One electron on the bare nuclei of C₂H₆FNO (SMILES NC(F)CO)

The 11 nuclei of C₂H₆FNO are fixed by this idealized Z-matrix, in bohr and degrees:
N1
C2 N1 2.75
F3 C2 2.55 N1 106
C4 C2 2.9 N1 111 F3 −120
O5 C4 2.7 C2 111 N1 45
H6 N1 1.9 C2 109 F3 −165
H7 N1 1.95 C2 107 F3 −50
H8 C2 2.05 N1 112 H6 −50
H9 C4 2.05 C2 110 N1 −75
H10 C4 2.05 C2 111 N1 165
H11 O5 1.85 C4 105 C2 −20
One nonrelativistic electron in ℝ³ has H = −½Δ − Σ Zᵢ/rᵢ in atomic units. We enclose the deepest levels of this ion, C₂H₆FNO⁴¹⁺.

Bounds are rounded outwards (lower ones down, upper ones up). Percentages come from the printed numbers.

Near a nucleus Z, the other 10 attract by Φ + U₁ + U₂ + …, where the multipole Uₗ has the angular mean square (Mₗrˡ)²/(2l+1), so M₁ is the field. Its 1s level should be near e = −Z²/2 − Φ. Distances are shown rounded, but all sums use them unrounded.
N1: Φ = 6/2.75 + 9/4.23 + 6/4.66 + 8/5.23 + 1/1.9 + 1/1.95 + 1/3.999 + 1/5.36 + 1/6.41 + 1/4.06 ≈ 9.003, so e ≈ −33.503. The fields, 0.79 from C2, 0.50 from F3, 0.29 from O5, 0.28 from H6 and 6 more, combine to M₁ = 1.52; M₂ = 0.340 and M₃ = 0.195.
C2: Φ = 7/2.75 + 9/2.55 + 6/2.9 + 8/4.62 + 1/3.82 + 1/3.81 + 1/2.05 + 1/4.08 + 1/4.11 + 1/4.38 ≈ 11.605, so e ≈ −29.605. The fields, 1.4 from F3, 0.93 from N1, 0.71 from C4, 0.38 from O5 and 6 more, combine to M₁ = 1.18; M₂ = 0.296 and M₃ = 0.369.
F3: Φ = 7/4.23 + 6/2.55 + 6/4.48 + 8/5.57 + 1/5.86 + 1/4.45 + 1/3.68 + 1/6.21 + 1/4.87 + 1/5.27 ≈ 8.004, so e ≈ −48.504. The fields, 0.92 from C2, 0.39 from N1, 0.30 from C4, 0.26 from O5 and 6 more, combine to M₁ = 1.84; M₂ = 0.456 and M₃ = 0.141.
C4: Φ = 7/4.66 + 6/2.9 + 9/4.48 + 8/2.7 + 1/5.24 + 1/6.31 + 1/4.11 + 2×1/2.05 + 1/3.65 ≈ 10.385, so e ≈ −28.385. The fields, 1.1 from O5, 0.71 from C2, 0.45 from F3, 0.32 from N1 and 6 more, combine to M₁ = 1.40; M₂ = 0.284 and M₃ = 0.274.
O5: Φ = 7/5.23 + 6/4.62 + 9/5.57 + 6/2.7 + 1/6.02 + 1/6.96 + 1/6.38 + 1/3.87 + 1/3.86 + 1/1.85 ≈ 8.000, so e ≈ −40.000. The fields, 0.82 from C4, 0.29 from H11, 0.29 from F3, 0.28 from C2 and 6 more, combine to M₁ = 1.66; M₂ = 0.341 and M₃ = 0.158.

Cutting space into disjoint balls and their exterior, with Neumann conditions, lowers every level. For a nucleus alone in a ball of radius d, the slopes of hydrogen's regular s and p solutions at Zd give floors, in units of Z²: F (d = 1.1) has its first two levels above −0.501×81 and −0.142×81; O (d = 1) has its first two levels above −0.501×64 and −0.159×64; N (d = 0.8) has its first two levels above −0.503×49 and −0.181×49; C (d = 0.9) has its first two levels above −0.504×36 and −0.183×36; H (d = 0.5) has no level under −3.056. In C2's ball the others attract by at most Σ Z/(distance − 0.9) ≈ 7/1.85 + 9/1.65 + 6/2 + 8/3.72 + 1/2.92 + 1/2.91 + 1/1.15 + 1/3.18 + 1/3.21 + 1/3.48, which rounds up to 16.9. The exterior's potential is harmonic, so it is lowest on some ball's surface. For each ball, here are that attraction, the floors under its first two levels, and the floor under the potential on its surface.
ball | others | first | second | surface
N1 | 11.9 | −36.6 | −20.8 | −20.7
C2 | 16.9 | −35.1 | −23.5 | −23.6
F3 | 11.6 | −52.2 | −23.2 | −19.8
C4 | 14.7 | −32.9 | −21.3 | −21.4
O5 | 11.3 | −43.4 | −21.5 | −19.3
H11 (the worst H) | 14.3 | −17.4 | – | −16.3
So at most 5 levels lie under ρ = −23.6, set by C2's surface, and the ground energy is at least −52.2, against −882 for the united atom.

With that count, Temple's lower bound lies about σ²/(−23.6 − e) under the energy of a trial function with variance σ². A plain 1s has σ² ≈ M₁²/Z² + 9M₂²/2Z⁴ + 45M₃²/Z⁶. The factor 1 + Σ Uₗ(1/(lZ²) + r/((l+1)Z)), over l ≤ L, cancels those multipoles and gains about 9M₁²/4Z⁴ + 15M₂²/2Z⁶ + 525M₃²/8Z⁸.
N1: σ² ≈ 1.52²/49 + 0.340²/534 + 0.195²/2614 ≈ 0.047, and with every remainder bounded it is at most 0.048, costing 0.048/9.90 = 0.0048. Polarizing gains 0.0022 + 7.4×10⁻⁶ + 4.3×10⁻⁷, and leaves σ² ≤ 0.00039, 6.2×10⁻⁵, 4.3×10⁻⁵ for L = 1, 2, 3.
C2: σ² ≈ 1.18²/36 + 0.296²/288 + 0.369²/1037 ≈ 0.039, and with every remainder bounded it is at most 0.040, costing 0.040/6.01 = 0.0067. Polarizing gains 0.0024 + 1.4×10⁻⁵ + 5.3×10⁻⁶, and leaves σ² ≤ 0.00047, 0.00024, 7.2×10⁻⁵ for L = 1, 2, 3.
F3: σ² ≈ 1.84²/81 + 0.456²/1458 + 0.141²/11810 ≈ 0.042, and with every remainder bounded it is at most 0.042, costing 0.042/24.9 = 0.0017. Polarizing gains 0.0012 + 2.9×10⁻⁶ + 3.0×10⁻⁸, and leaves σ² ≤ 0.00021, 1.3×10⁻⁵, 1.1×10⁻⁵ for L = 1, 2, 3.
C4: σ² ≈ 1.40²/36 + 0.284²/288 + 0.274²/1037 ≈ 0.055, and with every remainder bounded it is at most 0.056, costing 0.056/4.79 = 0.012. Polarizing gains 0.0034 + 1.3×10⁻⁵ + 2.9×10⁻⁶, and leaves σ² ≤ 0.00053, 0.00021, 0.00012 for L = 1, 2, 3.
O5: σ² ≈ 1.66²/64 + 0.341²/910 + 0.158²/5825 ≈ 0.043, and with every remainder bounded it is at most 0.044, costing 0.044/16.4 = 0.0027. Polarizing gains 0.0015 + 3.3×10⁻⁶ + 9.8×10⁻⁸, and leaves σ² ≤ 0.00020, 2.4×10⁻⁵, 1.9×10⁻⁵ for L = 1, 2, 3.

Lehmann's method treats the 5 functions together: if (H−λ)(H−ρ) is negative on the span of m of them, m levels lie between λ and ρ. Terms between sites are bounded by Cauchy–Schwarz. This and Ritz's upper bounds take 0.6 s of interval arithmetic. The table has each level's enclosure without polarization, its widths before rounding as L grows, and the best enclosure.
level | near | L=0 | widths at L=1, 2, 3 | best | width/Φ
1 | F3 | [−48.5053, −48.5035] | 8×10⁻⁶, 5×10⁻⁷, 4×10⁻⁷ | [−48.5047014, −48.5047010] | 5×10⁻⁶%
2 | O5 | [−40.0026, −39.9999] | 1×10⁻⁵, 1×10⁻⁶, 1×10⁻⁶ | [−40.0014429, −40.0014418] | 1×10⁻⁵%
3 | N1 | [−33.5083, −33.5034] | 4×10⁻⁵, 6×10⁻⁶, 4×10⁻⁶ | [−33.505599, −33.505594] | 6×10⁻⁵%
4 | C2 | [−29.6122, −29.6054] | 8×10⁻⁵, 4×10⁻⁵, 1×10⁻⁵ | [−29.60794, −29.60792] | 0.0002%
5 | C4 | [−28.397, −28.385] | 0.0001, 4×10⁻⁵, 2×10⁻⁵ | [−28.38886, −28.38883] | 0.0003%

The C levels spread over at least 1.21, from C2 up to C4. To more digits C4's e is in [−28.3854105, −28.3854104], so level 5 lies between 0.00341 and 0.00345 below it. The balls' −52.2 was 7.6% too low.